Two qubits with ZZ coupling, and one mode with rotating-wave coupling

With Pauli matrices X, Y, Z and an untruncated oscillator a, in units of a's quantum,
H = 0.25(Z₁ + Z₂) + 0.5Z₁Z₂ + a†a + [(0.6(X₁ − X₂) − 0.6i(Y₁ − Y₂))a† + h.c.].
Bound the ground energy E from below, by sums of squares and by constraints on the ground state's moments.

Bounds are rounded outwards (lower ones down, upper ones up). Gaps and percentages come from the printed numbers.

H is real and commutes with Z₁Z₂(−1)^(a†a) and the relabelling (2 → 1, 1 → 2, a → −a). A Ritz state with up to 2 quanta gives E ≤ −1.940892, which is S ≈ 1.44 below the uncoupled level at −0.500. Dropping the square A†A with A = 0.6(X₁ − X₂) − 0.6i(Y₁ − Y₂) + a leaves −1.44 − 0.47(Z₁ + Z₂) + 0.72(X₁X₂ + Y₁Y₂) + 0.5Z₁Z₂, so E ≥ −3.3800, a gap of 1.0 S.

Any other squares A†A may be dropped too, if what remains acts on the qubits alone. Letting A combine a, a† and qubit operators of the same symmetry gives −2.2137, closing 81% of that gap. Further terms in A, the best pair first, with the runners-up in brackets:
Z₁Z₂a and Z₁Z₂a†: −2.1324, 87% closed (in their place, the pair with X₁X₂a would reach about −2.1449 and that with Y₁Y₂a −2.1449).
(Z₁a + Z₂a) and (Z₁a† + Z₂a†): −1.940911, 99.999% closed (in their place, the pair with X₁X₂a would reach about −2.132342 and that with (i(X₁Y₂a + Y₁X₂a)) −2.132342).

Pruned and rounded, such a certificate is H = R + Σ Qᵢⱼvᵢ†vⱼ, with Q positive semidefinite and given by its lower triangle:
v = (X₁ − X₂, i(Y₁ − Y₂), X₁Z₂ − Z₁X₂, i(Y₁Z₂ − Z₁Y₂), a, a†, Z₁a + Z₂a, Z₁a† + Z₂a†, Z₁Z₂a),
Q = [0.209; 0.026, 0.209; −0.018, −0.087, 0.116; −0.087, −0.018, −0.066, 0.116; 0.145, −0.145, 0.063, −0.063, 0.235; 0.187, 0.187, −0.085, −0.085, 0, 0.306; −0.041, 0.041, 0.041, −0.041, −0.06, 0, 0.062; 0.075, 0.075, −0.034, −0.034, 0, 0.12, 0, 0.05; −0.063, 0.063, −0.145, 0.145, −0.112, 0, −0.06, 0, 0.235].
Expanding reproduces H's terms with oscillators, here up to adjoints and relabelling:
X₁a: 0.145 + 0.187 + 0.041 + 0.075 + 0.041 − 0.034 + 0.145 = 0.6
iY₁a: 0.041 + 0.075 + 0.145 + 0.187 + 0.145 + 0.041 − 0.034 = 0.6
a†a: 0.235 + 0.306 + 2·0.062 + 2·0.05 + 0.235 = 1
X₁Z₂a: −0.041 + 0.075 + 0.063 + 0.063 − 0.085 − 0.041 − 0.034 = 0
iY₁Z₂a: 0.063 − 0.041 + 0.075 − 0.041 − 0.034 + 0.063 − 0.085 = 0
Z₁a†a: −2·0.06 + 2·0.12 − 2·0.06 = 0
Z₁Z₂a†a: −2·0.112 + 2·0.062 + 2·0.05 = 0
What remains is R = −1.706 + 0.002(Z₁ + Z₂) + 0.302(X₁X₂ + Y₁Y₂) − 0.296Z₁Z₂, whose lowest eigenvalue gives E ≥ −2.014. This short version closes 95% of the first gap.

Allowing every A that is linear in the oscillator is the same as minimizing ⟨H⟩ over moments of degree 2 with all ⟨A†A⟩ ≥ 0, and gives −1.940911. An eigenstate also has ⟨[H, O]⟩ = 0.
A ground state has ⟨O†[H, O]⟩ ≥ 0 as well, since O cannot lower its energy. One case limits the fourth moment:
O = a²: ⟨1.2(X₁a†²a − X₂a†²a) − 1.2i(Y₁a†²a − Y₂a†²a) + 2a†²a²⟩ ≤ 0.

With O running over the products whose commutator fits the degree, and ⟨Oᵢ†[H, Oⱼ]⟩ a positive matrix, these constraints leave the bound at −1.940911, a gap of 1.3e-5 S, both at degree 2 (19 moments, 20 ms) and at degree 4 (44 moments, 90 ms). The solver was too inaccurate to tell whether they give more. The solver's residuals are bounded with the ground state's ‖aᵏψ‖ ≤ 2.4ᵏ, which follows from taking those powers for O. Maximizing ⟨H⟩ under all the constraints gives E ≤ −1.864 with no trial state.

With ⟨H⟩ held below the Ritz bound, the squares and commutators of degree 4, with the limits on fourth moments, enclose these moments of the equal mixture of ground states:
moment | optimum with squares of degree 2 (uncertified) | proved
⟨Z₁⟩ | −0.022 | [−0.023, −0.020]
⟨Z₁Z₂⟩ | −0.173 | [−0.174, −0.172]
⟨X₁a⟩ | −0.599 | [−0.602, −0.596]
⟨iY₁a⟩ | −0.599 | [−0.602, −0.596]
⟨a²⟩ | within 1e-4 of 0 | [−0.003, 0.003]
⟨a†a⟩ | 1.032 | [1.02, 1.05]